The mixture A₅BC in a three-dimensional trap, with Coulomb forces

Five bosons A of mass 6, one particle B of mass 1 and one particle C of mass 2 move in ℝ³, each with p²/2m + ½mx² (ħ = ω = 1). A pair at distance r has V = 2.25/r for AA, V = 2.25/r for AB, V = 1.5/r for AC and V = 1.5/r for BC. E is the ground-state energy.

Bounds, including those on the pairs' levels, are rounded outwards (lower ones down, upper ones up). The gap and its percentage come from the printed numbers.

The total mass is 30 + 1 + 2 = 33. Post's identity makes H − 3/2 a sum of pair terms ½wp² + ½kr² + V, with k = mm′/33 and w = (m + m′)²/(33mm′). Bazley's projection certifies their levels.
pair | number | k | w | √(wk) | first order | level ≥
AA | 10 | 12/11 | 4/33 | 0.36364 | 0.5455 + 4.3974 | 2.9740
AB | 5 | 2/11 | 49/198 | 0.2121 | 0.3182 + 2.3505 | 1.6475
AC | 5 | 4/11 | 16/99 | 0.2424 | 0.3636 + 2.0730 | 1.6194
BC | 1 | 2/33 | 3/22 | 0.09091 | 0.1364 + 1.3820 | 0.8524
So E ≥ 1.5 + 10 × 2.9740 + 5 × 1.6475 + 5 × 1.6194 + 0.8524 = 48.4269.

The internal kinetic energy of A₅ can be reshared, since any normalized mix of pᵢ − P/N, pⱼ − P′/N′ and two species' relative momentum is conjugate to r, with P and P′ their total momenta. A share s from N bosons of total mass M gives like pairs w = 4s/M, and n unlike pairs √w = Σ√(s(N − 1)²/Mn) + √((M + M′)²/33MM′n). A gives 0.908 (was 10/11) to AA, 0.03 (was 1/33) to AB and 0.062 (was 2/33) to AC (0.67 s to optimize).
pair | w, rounded down | √(wk) | first order | level ≥
AA | 0.908 × 2/15 ≥ 0.12106 | 0.3634 | 0.5451 + 4.3988 | 2.9738
AB | [√(0.03 × 8/75) + √(961/4950)]² ≥ 0.24719 | 0.2120 | 0.3180 + 2.3512 | 1.6474
AC | [√(0.062 × 8/75) + √(256/2475)]² ≥ 0.16235 | 0.2430 | 0.3645 + 2.0706 | 1.6199
BC | 3/22 ≥ 0.13636 | 0.09091 | 0.1364 + 1.3820 | 0.8524
Now E ≥ 1.5 + 10 × 2.9738 + 5 × 1.6474 + 5 × 1.6199 + 0.8524 = 48.4269.

From above take exp(−½Σar²), with a = 0.25 for AA, 0.052 for AB, 0.12 for AC and −0.017 for BC. A pair has ⟨r²⟩ = (3/2)R and ⟨1/r⟩ = 2/√(πR), where R is its resistance in a network of conductances a. Modes within A have stiffness 5 × 0.25 + 1 × 0.052 + 1 × 0.12 = 1.422. Energies are rounded up.
pair | R | (3/4)a(1/m + 1/m′) | (3/4)kR | ⟨V⟩ | all such pairs
AA | 2/1.422 ≈ 1.4065 | 0.0625 | 1.1508 | 2.1408 | 33.5410
AB | (4/5)/1.422 + 1/0.242504 ≈ 4.6862 | 0.0455 | 0.6391 | 1.1729 | 9.2875
AC | (4/5)/1.422 + 1/0.5818 ≈ 2.2814 | 0.0600 | 0.6222 | 1.1206 | 9.0140
BC | 1/0.1644 ≈ 6.083 | −0.0191 | 0.2765 | 0.6863 | 0.9437
With the centre of mass, E ≤ 54.2862.

So 48.4269 ≤ E ≤ 54.2862. The gap 5.8593 is 17% of the trial state's Σ|⟨V⟩| = 33.6, and resharing gained nothing. Gaussians of the unrounded widths overshoot the reshared levels by totals of 3.8235 for AA, 1.0208 for AB, 0.8814 for AC and 0.1272 for BC, leaving 0.0064 for the trial state's extra kinetic energy and rounding.

Scaling every V gives:
V for AB | A's share to AB | Post | reshared | upper
0.45/r | 0.031 | 21.383 | 21.383 | 22.134
9/r | 0.03 | 111.562 | 111.562 | 132.035